Weighted clusters for the spin-1/2 Heisenberg model on a modulated checkerboard lattice, J = (0.6, −1, 1)

Spins 1/2 sit on an infinite checkerboard lattice with a periodic pattern of couplings. Its 2D cell has two sites (A1, A2), and A2(−1,−1) is A2 shifted by (−1,−1) cells. Each cell's six bonds form three symmetry classes:
class 1, J₁ = 0.6: A1–A2, A1–A2(−1,−1) (making chains)
class 2, J₂ = −1: A1–A1(0,1), A2–A2(1,0) (making chains)
class 3, J₃ = 1: A1–A2(−1,0), A1–A2(0,−1) (making chains)
H = Σ J Sᵢ·Sⱼ counts each bond once, with ħ = 1. Bound the ground-state energy per site, e.

Bounds are rounded outwards (lower ones down, upper ones up). Unless stated otherwise, gaps and percentages come from the printed numbers.

Let c₁, c₂, c₃ be the means of ⟨S·S⟩ over each class. Then e = 0.6 c₁ − c₂ + c₃. Adding angular momenta shows −c₂ ≥ −1/4 on a bond, c₁ + 2c₃ ≥ −5/4 on a three-arm star (A1, A2, A2(−1,0), A2(0,−1)) and 2c₁ + 2c₃ ≥ −3/2 on a four-arm star (A1, A2, A2(−1,0), A2(0,−1), A2(−1,−1)). Multiplying by 1, 0.4 and 0.1 and summing gives e ≥ −0.9000.

Any state bounds e from above. These repeat a unit along the given cell vectors, perhaps with commuting or disjoint gates on top, so that interval arithmetic can evaluate them on the infinite lattice.
optimized unit | repeated by | e ≤
two unentangled spins | (1,0) (0,1) | −0.65 + 10⁻⁶
two spins with 6 commuting gates exp(−iθSᶻSᶻ), one a bond, in local axes | (1,0) (0,1) | −0.7398
one 16-site cluster | (3,−2) (1,2) | −0.7223
one 14-site cluster joined by two 4-site and one 3-site gate | (3,−1) (1,2) | −0.7473

For Anderson's cluster bound, spread one cell's total couplings, 1.2 for c₁, −2 for c₂ and 2 for c₃, over the matching terms in a cluster, to make an operator W. Averaged over its symmetry copies, ⟨W⟩ = 2e in the ground state, so e ≥ λ/2 for its lowest eigenvalue λ. The weights can be tuned, and other terms added with weights that cancel over equivalent places, since neither changes that average. These are six of 50 clusters tried with tuned weights, each the best trade-off of bound and simplicity in its size range, except IV, picked as a weaker contrast:
I, A1 with four of its six neighbours: A1, A2(−1,0), A2(0,−1), A2, A2(−1,−1)
II, a class-2 bond with six of its eight neighbours: A1, A1(0,1), A2, A2(−1,0), A2(0,−1), A2(−1,1), A2(0,1), A2(−1,−1)
III, a class-2 bond with six of its eight neighbours and two further sites: A1, A1(0,1), A2, A2(−1,0), A2(0,−1), A2(−1,1), A2(0,1), A2(−1,−1), A2(1,0), A2(−2,0)
IV, a square with its eight neighbours: A1, A2, A1(1,0), A2(0,−1), A1(0,−1), A2(1,0), A1(1,1), A2(−1,−1), A1(0,1), A2(−1,0), A1(1,−1), A2(1,−1)
V, A1 with its six neighbours and six further sites: A1, A2(−1,0), A2(0,−1), A2, A2(−1,−1), A1(0,1), A1(0,−1), A1(1,0), A1(−1,0), A1(1,−1), A1(−1,1), A1(1,1), A1(−1,−1)
VI, a tetrahedron with its twelve neighbours: A1, A2, A1(0,1), A2(−1,0), A1(−1,0), A2(0,1), A1(1,1), A2(−1,−1), A1(1,0), A2(0,−1), A1(−1,1), A2(−1,1), A1(0,−1), A2(1,0), A1(0,2), A2(−2,0)

The table has certified lower bounds on e, with the number of free weights in brackets. The gap is from a row's best bound to the best trial state's energy, relative to that energy's magnitude, 0.7473.
cluster | sites | bonds by class | equal weights | tuned weights | added pair terms | added four-site terms | gap | seconds
I | 5 | 2+2+2 | −0.8596 | none free | none free | none free | 15% | <0.1
II | 8 | 4+4+4 | −0.8370 | −0.8129 (4) | −0.8129 (5) | −0.8128 (11) | 8.8% | 0.3
III | 10 | 4+6+4 | −0.8298 | −0.8061 (5) | −0.7996 (10) | −0.7990 (25) | 6.9% | 1
IV | 12 | 8+8+8 | −0.8767 | −0.8203 (5) | −0.8059 (8) | −0.8056 (56) | 7.8% | 3
V | 13 | 8+8+8 | −0.8140 | −0.7993 (9) | −0.7899 (24) | not run | 5.7% | 3
VI | 16 | 12+10+12 | −0.8462 | −0.7977 (8) | −0.7952 (17) | not run | 6.4% | 27
On V, tuned weights close 22% of the gap from −0.8140 and added pair terms 14%. The 10 sites of III beat the 12 of IV by 0.0066.

Number the sites of V from 1 to 13. Each row's terms share its weight evenly.
for | terms | equal weight | mean in a ground state of that W | tuned weight
c₁ | 1–4, 1–5 | 0.3 | −0.291 | 0.5
c₁ | 2–6, 3–7 | 0.3 | −0.331 | 0.1
c₁ | 2–9, 3–8 | 0.3 | −0.300 | 0.3
c₁ | 4–12, 5–13 | 0.3 | −0.330 | 0.3
c₂ | 1–6, 1–7 | −0.5 | 0.233 | −0.9
c₂ | 2–4, 3–5 | −0.5 | 0.211 | −1.3
c₂ | 8–10, 9–11 | −0.5 | 0.234 | 0
c₂ | 8–12, 9–13 | −0.5 | 0.243 | 0.2
c₃ | 1–2, 1–3 | 0.5 | −0.345 | 0.9
c₃ | 2–11, 3–10 | 0.5 | −0.438 | 0.4
c₃ | 4–6, 5–7 | 0.5 | −0.426 | 0.3
c₃ | 4–8, 5–9 | 0.5 | −0.376 | 0.4
Equal weights let c₃ be −0.438 on 2–11 but −0.345 on the equivalent 1–2. Tuning gives these two terms the weights 0.20 and 0.45, and both means become −0.376 in a mixture of the tuned W's lowest states. For total Sᶻ = 1/2, 3/2, 5/2, 7/2, 9/2, W's lowest levels are −1.5993, −1.5993, −1.5993, −1.3184, −0.9521, and no other sector goes below the least of them. With these rounded weights, interval Cholesky factorization proves W ≥ −1.5993, so e ≥ −0.7997. The table's −0.7993 comes from a separate certificate, with the weights tuned to seven decimals.

That optimum still tells apart operators that the lattice makes equivalent. Added terms equalize the sets (a), (b) and (c) in turn, each the best of up to four tried, using eight of the 15 further free weights.
set | added terms | mean just before its turn | weight
(a) | S·S on 1–12, 1–13 | 0.199 | −0.27
(a) | S·S on 4–5 | 0.208 | −0.04
(a) | S·S on 6–9, 7–8 | 0.238 | 0.31
(b) | S·S on 2–7, 3–6 | −0.252 | −0.06
(b) | S·S on 2–8, 3–9 | −0.246 | −0.07
(b) | S·S on 4–10, 5–11 | −0.224 | 0.13
(b) | S·S on 4–11, 5–10 | −0.260 | 0
(c) | S·S on 1–8, 1–9 | 0.228 | −0.27
(c) | S·S on 2–5, 3–4 | 0.228 | −0.12
(c) | S·S on 6–11, 7–10 | 0.239 | 0.18
(c) | S·S on 6–12, 7–13 | 0.241 | 0.21
The twelve earlier weights are now 0.54, 0.1, 0.27, 0.29, −1.01, −1.19, 0.2, 0, 0.97, 0.39, 0.28, 0.36. With this rounding, W ≥ −1.5835, so e ≥ −0.7918, a gain of 0.0079. With unrounded weights, the three steps bring 63.2%, 11.5% and 25.3% of the gain. The table's −0.7899 comes from a separate certificate, with all 24 free weights tuned to seven decimals.

The best lower bound is the table's entry for V with added pair terms, whose certificate isn't printed. So −0.7899 ≤ e ≤ −0.7473, which is 0.0973 to 0.1399 below the unentangled state's −0.65. Quantum Monte Carlo on 968 sites at temperature 1/40 gives an uncertified −0.7584 ± 0.0001, 74% of the way from the lower bound to the upper.
uncertified mean | optimum of cluster V | best trial state | difference × coefficient in e
c₁ | −0.3131 | −0.2924 | 0.0124
c₂ | 0.2321 | 0.2218 | 0.0103
c₃ | −0.3698 | −0.3502 | 0.0196
The last column adds up to 0.0423, which differs from cluster V's gap of 0.0426 owing to rounding.

Retuning cluster V, without added terms, at other values of J₃ gives these bounds, beside its uncertified means:
J₃ | e ≥ | c₁ | c₂ | c₃
0.25 | −0.5399 | −0.38 | 0.24 | −0.31
0.5 | −0.6202 | −0.35 | 0.24 | −0.34
0.75 | −0.7073 | −0.33 | 0.24 | −0.36
1.25 | −0.8952 | −0.30 | 0.23 | −0.39
1.5 | −0.9941 | −0.28 | 0.22 | −0.40
2 | −1.1987 | −0.26 | 0.21 | −0.42
Used as a trial state at another J₃, the original ground state has energy e + (c₃)(J₃ − 1), which can't be below that row's bound. Since e ≤ −0.7473, J₃ = 2 gives c₃ ≥ (−1.1987 + 0.7473)/1 ≥ −0.452 and J₃ = 0.25 gives c₃ ≤ (−0.5399 + 0.7473)/(−0.75) ≤ −0.276.